Sums of squares for a spin-½ chain with XZX, YIY, XZ, ZX and ZZ terms

Each site n ∈ ℤ has a spin ½, with Pauli matrices Xₙ, Yₙ, Zₙ, and

H = Σₙ [XₙZₙ₊₁Xₙ₊₂ + 0.5 YₙYₙ₊₂ − 0.5 (XₙZₙ₊₁ + ZₙXₙ₊₁) + ZₙZₙ₊₁].

Bound the ground-state energy per site, e, by writing H as a constant plus squares.

Bounds are rounded outwards (lower ones down, upper ones up), but values after ≈ are rounded to the nearest. Gaps come from the printed numbers.

Term by term, e ≥ −3.5. Anticommuting terms do better, with a term shared among its translates where that helps: (X₁Z₂X₃ + 0.5Y₂Y₄ − 0.5Z₃X₄ + Z₃Z₄)² = 2.5 and (−0.25X₁Z₂ − 0.25X₂Z₃)² = 0.125, so e ≥ −√2.5 − √0.125 ≥ −1.935.

A square A†A has a nonnegative mean, and a Pauli string's lies in [−1, 1]. Write ≃ for equality once summed over translates.
A = 7 − 4X₁Z₂ + 4Z₁Z₂ + 2Y₁Y₃ + 4X₂Z₃X₄ has A†A = 101 − 56X₁Z₂ + 56Z₁Z₂ + 28Y₁Y₃ + 56X₂Z₃X₄ ≃ 101 − 56X₁Z₂ + 56Z₁Z₂ + 28Y₁Y₃ + 56X₁Z₂X₃.
B = 7 − 4Z₃X₄ + 4Z₃Z₄ + 2Y₂Y₄ + 4X₁Z₂X₃ has B†B = 101 − 56Z₃X₄ + 56Z₃Z₄ + 28Y₂Y₄ + 56X₁Z₂X₃ ≃ 101 − 56Z₁X₂ + 56Z₁Z₂ + 28Y₁Y₃ + 56X₁Z₂X₃.
The summand of H is then ≃ (1/112) A†A + (1/112) B†B − 101/56, so e ≥ −101/56 ≈ −1.8036.

A better choice:
C = 11 − 5X₁Z₂ + 6Z₁Z₂ − 2X₂Z₃ + 3Y₁Y₃ + 6X₂Z₃X₄ has C†C = 231 − 24X₄ − 110X₁Z₂ + 132Z₁Z₂ − 44X₂Z₃ + 66Y₁Y₃ + 132X₂Z₃X₄ ≃ 231 − 24X₁ − 154X₁Z₂ + 132Z₁Z₂ + 66Y₁Y₃ + 132X₁Z₂X₃.
D = 11 − 2Z₂X₃ − 5Z₃X₄ + 6Z₃Z₄ + 3Y₂Y₄ + 6X₁Z₂X₃ has D†D = 231 − 24X₁ − 44Z₂X₃ − 110Z₃X₄ + 132Z₃Z₄ + 66Y₂Y₄ + 132X₁Z₂X₃ ≃ 231 − 24X₁ − 154Z₁X₂ + 132Z₁Z₂ + 66Y₁Y₃ + 132X₁Z₂X₃.
E = 11 + 5X₃ − 2Z₃X₄ + 6Z₃Z₄ + 3Y₁Y₃ + 6X₂Z₃X₄ has E†E = 231 − 24X₂ + 110X₃ − 44Z₃X₄ + 132Z₃Z₄ + 66Y₁Y₃ + 132X₂Z₃X₄ ≃ 231 + 86X₁ − 44Z₁X₂ + 132Z₁Z₂ + 66Y₁Y₃ + 132X₁Z₂X₃.
The summand of H is then ≃ 0.00315 C†C + 0.00277 D†D + 0.00165 E†E − 1.74867 + 0.00018 X₁ − 0.0149 X₁Z₂ − 0.00082 Z₁X₂ + 0.00076 Z₁Z₂ + 0.00038 Y₁Y₃ + 0.00076 X₁Z₂X₃, so e ≥ −1.76647, after subtracting the sizes of the leftover strings.

Matrix-product states of bond dimension χ give e ≤ −1.479 (χ = 2), −1.517 (χ = 4), −1.522 (χ = 8) and −1.523 (χ = 16 to 32). From its unrounded means, the best has ⟨C†C⟩ = 29.99, ⟨D†D⟩ = 30 and ⟨E†E⟩ = 34. With their weights these contribute 0.094 + 0.083 + 0.056 = 0.233 to its excess of about 0.243 over −1.76647, and the leftover strings the rest. The best product state found has −1.345, which puts the correlation energy at about 0.178. Gaps to −1.523 below are fractions of that.

A semidefinite program finds the best squares built from all strings, of limited length, in a window of sites, with leftover terms of H bounded by their size:

most factors | most sites spanned | window | strings | e ≥ | gap | time
1 | 1 | 4 | 13 | −2.915 | 782% | 0.01 s
1 | 1 | 12 | 37 | −2.915 | 782% | 0.02 s
2 | 2 | 4 | 40 | −1.701 | 100% | 0.02 s
2 | 2 | 10 | 112 | −1.614 | 51% | 0.3 s
2 | 3 | 6 | 100 | −1.576 | 30% | 0.2 s
3 | 3 | 4 | 112 | −1.701 | 100% | 0.1 s
3 | 3 | 6 | 208 | −1.552 | 16% | 2 s
2 | 3 | 10 | 184 | −1.565 | 24% | 3 s

So −1.552 ≤ e ≤ −1.523. The lower bound comes from the row (3, 3, 6), by a separate certificate that is not printed. The row (2, 3, 6) falls from −1.576 to −1.595 when the squares may not use Xₙ anywhere, −1.590 without Zₙ, −1.584 without XₙXₙ₊₂, −1.584 without XₙZₙ₊₁, −1.584 without ZₙXₙ₊₁, −1.584 without Yₙ, −1.582 without ZₙZₙ₊₁ and −1.580 without YₙXₙ₊₁. Other strings, which it uses no more than these, were not tested.

uncertified mean | best row's optimum | trial state
XₙZₙ₊₁Xₙ₊₂ | −0.609 | −0.643
YₙYₙ₊₂ | −0.106 | −0.095
XₙZₙ₊₁ | 0.449 | 0.451
ZₙXₙ₊₁ | 0.449 | 0.451
ZₙZₙ₊₁ | −0.441 | −0.382
Xₙ | −0.386 | −0.414